The best order of 7 unequal ions in a linear harmonic trap

7 classical particles move on the x axis: 2 of kind A (charge q = 1, trap energy 0.5x² + 0.1x), 2 of kind B (charge q = 1, trap energy 0.5x²), 2 of kind C (charge q = 1, trap energy 0.5x² − 0.5x) and 1 of kind D (charge q = 2, trap energy x² + 0.2x). A pair at distance r adds qq′/r. Find the order in the ground state, and enclose its energy E₀.

Bounds, including the cost of other orders, are rounded outwards (lower ones down, upper ones up), and the closest rival's energy down and its slack up. Percentages come from the printed bounds.

In a fixed order each pair energy is convex in x′ − x, so it lies above its tangent at trial positions, a constant force qq′/r². The particles then decouple. With G the net force on one from the others and the linear term, minimizing kx²/2 − Gx, where k = q, gives E ≥ E_trial − Σ (kx − G)²/(2k) for that whole order. Take AADBBCC at −2.4, −1.55, −0.6, 0.3, 1, 1.78, 2.65. For each later particle, a row gives the distance, the pair energy and the force on that particle.
A₁ | 0.85, 1.17647, 1.3841 | 1.8, 1.11111, 0.6173 | 2.7, 0.37037, 0.1372 | 3.4, 0.29412, 0.0865 | 4.18, 0.23923, 0.0572 | 5.05, 0.19802, 0.0392
A₂ | 0.95, 2.10526, 2.2161 | 1.85, 0.54054, 0.2922 | 2.55, 0.39216, 0.1538 | 3.33, 0.3003, 0.0902 | 4.2, 0.2381, 0.0567
D₃ | 0.9, 2.22222, 2.4691 | 1.6, 1.25, 0.7813 | 2.38, 0.84034, 0.3531 | 3.25, 0.61538, 0.1893
B₄ | 0.7, 1.42857, 2.0408 | 1.48, 0.67568, 0.4565 | 2.35, 0.42553, 0.1811
B₅ | 0.78, 1.28205, 1.6437 | 1.65, 0.60606, 0.3673
C₆ | 0.87, 1.14943, 1.3212
particle | G | kx | slack
A₁ | −2.4215 | −2.4 | 0.00023
A₂ | −1.5249 | −1.55 | 0.00032
D₃ | −1.1594 | −1.2 | 0.00041
B₄ | 0.2201 | 0.3 | 0.0032
B₅ | 1.0514 | 1 | 0.0013
C₆ | 1.7795 | 1.78 | 1.3×10⁻⁷
C₇ | 2.6548 | 2.65 | 1.2×10⁻⁵
The rows' pair energies sum to 3.38932 + 3.57636 + 4.92794 + 2.52978 + 1.88811 + 1.14943, and the trap adds 7.35170. The minimum for AADBBCC is therefore in [24.8071, 24.8127].

trial for AADBBCC | lower | upper | gap/E₀
equal spacing 0.8 from −2.2, matched to the equilibrium | 23.1 | 25.1 | 8.1%
equilibrium rounded to 0.1 | 24.66 | 24.83 | 0.69%
equilibrium rounded to 0.01 | 24.8071 | 24.8127 | 0.023%
equilibrium rounded to 0.001 | 24.812254 | 24.812291 | 0.00015%

The closest rival, AABDBCC, taken at −2.42, −1.58, −0.84, 0.04, 0.96, 1.76, 2.64, has the unbalanced forces −0.0121, 0.0082, −0.0551, 0.0604, 0.0373, −0.018, −0.0207, so it can't go below its energy less its slack, 24.9060 − 0.0037 = 24.9023. Certifying all 630 orders at their equilibria, in interval arithmetic, took 0.8 s. The table has the lowest 14 and the highest two.
rank | order | spacings | E, at least
1 | AADBBCC | 0.86, 0.95, 0.89, 0.71, 0.78, 0.87 | 24.812287
2 | AABDBCC | 0.84, 0.74, 0.89, 0.92, 0.79, 0.88 | 24.9057
3 | ADABBCC | 1.09, 0.90, 0.69, 0.69, 0.77, 0.87 | 24.942
4 | ABADBCC | 0.85, 0.72, 0.89, 0.92, 0.79, 0.88 | 24.978
5 | ABDABCC | 0.86, 0.94, 0.88, 0.71, 0.78, 0.87 | 24.995
6 | ADBABCC | 1.09, 0.90, 0.68, 0.70, 0.77, 0.87 | 25.011
7 | BAADBCC | 0.82, 0.73, 0.89, 0.92, 0.79, 0.88 | 25.062
8 | ABDBACC | 0.86, 0.94, 0.89, 0.70, 0.78, 0.87 | 25.065
9 | ADBBACC | 1.09, 0.90, 0.68, 0.69, 0.78, 0.87 | 25.080
10 | BADABCC | 0.84, 0.94, 0.88, 0.71, 0.78, 0.87 | 25.080
11 | AABBDCC | 0.84, 0.73, 0.69, 0.88, 1.03, 0.89 | 25.110
12 | BADBACC | 0.84, 0.94, 0.89, 0.70, 0.78, 0.87 | 25.150
13 | ABBDACC | 0.85, 0.73, 0.88, 0.91, 0.80, 0.88 | 25.158
14 | ABABDCC | 0.84, 0.71, 0.69, 0.88, 1.03, 0.89 | 25.182
629 | CCBABAD | 0.77, 0.64, 0.62, 0.63, 0.65, 0.92 | 30.33
630 | CCBBAAD | 0.77, 0.64, 0.62, 0.62, 0.65, 0.92 | 30.39
The first equilibrium's energy is at most 24.812288. So 24.812287 ≤ E₀ ≤ 24.812288, and the ground state is AADBBCC. Any other order costs at least 0.093 more, about 0.37% of E₀.